Sturmian bounds for H₉⁸⁺ as a centred square prism

Nucleus 1 (charge 1) is at (0,0,0); nuclei 2–5 (charge 1) are at height z = 4, 2.8 from the z axis, at azimuths 0°, 90°, 180° and 270°; nuclei 6–9 (charge 1) are at height z = −4, 2.8 from the z axis, at azimuths 0°, 90°, 180° and 270°. They are held fixed. An electron in ℝ³, at distances r₁, …, r₉ from them, has H = −½Δ − 1/r₁ − … − 1/r₉ in atomic units. We enclose its ground energy E.

Bounds are rounded outwards (lower ones down, upper ones up), and the ratios Mv/v up for E's lower bound and down for its upper one. Gaps and percentages of −E come from the printed bounds.

The point group D₄h makes the sites within {2–9} equivalent. The table gives the distances Rᵢⱼ, the potential of the other charges Zⱼ, and ⟨H⟩ (rounded up) in each nucleus's own 1s orbital. Distances, overlaps and matrices are shown rounded, but used unrounded.
site | to 1 | to 2–9 | Σ Zⱼ/Rᵢⱼ | 1s energy
1 | – | 4.88 (×8) | 1.64 | −2.13
2 | 4.88 | 3.96 (×2), 5.6, 8, 8.93 (×2), 9.77 | 1.34 | −1.83
Site 1 gives E ≤ −2.13, and merging all 9 units of charge gives E ≥ −40.5.

In the inner product of −½Δ + k²/2, k/rᵢ = Σₙ Pᵢₙ/n, where Pᵢₙ projects on the n² Sturmians of shell n about site i (hydrogen orbitals, all with exponent k). So H ≥ −k²/2 exactly when K = Σ ZᵢPᵢₙ/n is at most k (Birman–Schwinger). Past shell N, replacing 1/n by 1/(N+1) raises K and gives a lower bound on E, while replacing it by 0 gives an upper bound. As Σₙ Pᵢₙ = 1, either leaves a finite matrix.

For N = 1, K ≤ 4.5 + ½Σ ZᵢPᵢ₁, and that sum's nonzero eigenvalues are those of Mᵢⱼ = S(Rᵢⱼ)Zⱼ, with the overlap S(R) = (1+kR)e^(−kR). For a positive v, the top one lies between the least and greatest (Mv)ᵢ/vᵢ (Collatz–Wielandt). At k = 5.1, S(3.96) = 3.6×10⁻⁸ and the rest are under 0.0005. With v = 1 the greatest ratio is 1.001. So K ≤ 4.5 + 1.001/2 ≤ 5.1, and E ≥ −13.005.
For the upper bound, K ≥ Σ ZᵢPᵢ₁. At k = 1.15, S(3.96) = 0.058, S(4.88) = 0.024, S(5.6) = 0.012, S(8) = 0.0010 and the rest are under 0.0005. Here are M, with its columns summed over equivalent sites, and a v:
M | 1 | 2–9 | v | Mv/v
1 | 1 | 0.193 | 1 | 1.192
2 | 0.024 | 1.131 | 1 | 1.154
So K reaches 1.154 ≥ 1.15, and E ≤ −0.66125.

More shells, with k tuned, give these bounds in interval arithmetic. Only functions invariant under D₄h are needed, as the ground state is positive.
N | functions | tail 9/(N+1) | lower | upper | gap/(−E) | time
1 | 2 | 9/2 | −12.6 | −0.6 | 559% | 10 ms
2 | 6 | 3 | −6.73 | −0.84 | 274% | 10 ms
3 | 14 | 9/4 | −4.51 | −1.13 | 157% | 20 ms
4 | 26 | 9/5 | −3.39 | −1.38 | 94% | 20 ms
6 | 70 | 9/7 | −2.42 | −1.80 | 29% | 20 ms
8 | 146 | 1 | −2.22 | −2.08 | 6.5% | 40 ms
12 | 432 | 9/13 | −2.165 | −2.136 | 1.3% | 0.2 s
16 | 956 | 9/17 | −2.157 | −2.145 | 0.56% | 1.1 s
20 | 1790 | 3/7 | −2.1545 | −2.1483 | 0.29% | 5.4 s
From N = 12 to 20 the gap falls like N^−3.0. The upper bound passes site 1's −2.13 by N = 12. An uncertified Ritz calculation in 387 Gaussians gives −2.1519.

A cut only misprices the weight beyond it. Here, uncertified, are the N = 20 trial state's weights ⟨Pᵢₙ⟩ in percent, the Gaussians' ⟨1/rᵢ⟩ = −∂E/∂Zᵢ, and the same derivative of the N = 2 lower bound.
site | n=1 | 2 | 3 | 4 | 5 | 6 | 7 | 8 | n>8 | ⟨1/rᵢ⟩ | at N=2
1 | 52.3 | 29.1 | 9.6 | 4.2 | 2.7 | 1.2 | 0.4 | 0.1 | 0.4 | 0.910 | 1.23
2 | 0.4 | 0.9 | 2.7 | 7.6 | 16.4 | 24.6 | 23.0 | 12.1 | 12.3 | 0.211 | 1.53
So ⟨−½Δ⟩ ≈ −2.152 + 0.910 + 8×0.211 ≈ 0.45. Cutting only some sites from 12 shells to 2 drops the lower bound from −2.165 to −6.723 for {2–9} (212% of −E) and −2.239 for {1} (3.4%).

Multiplying every length by t, at N = 12, with the nuclear repulsion U ≥ 6.178/t:
t | E | gap/(−E) | E + U at least
0.25 | [−6.8226, −6.8176] | 0.073% | 17.8
0.5 | [−3.8429, −3.8345] | 0.22% | 8.51
0.75 | [−2.730, −2.714] | 0.59% | 5.50
1 | [−2.165, −2.136] | 1.4% | 4.01
1.25 | [−1.839, −1.786] | 3.0% | 3.10
1.5 | [−1.636, −1.550] | 5.5% | 2.48
2 | [−1.42, −1.23] | 15% | 1.66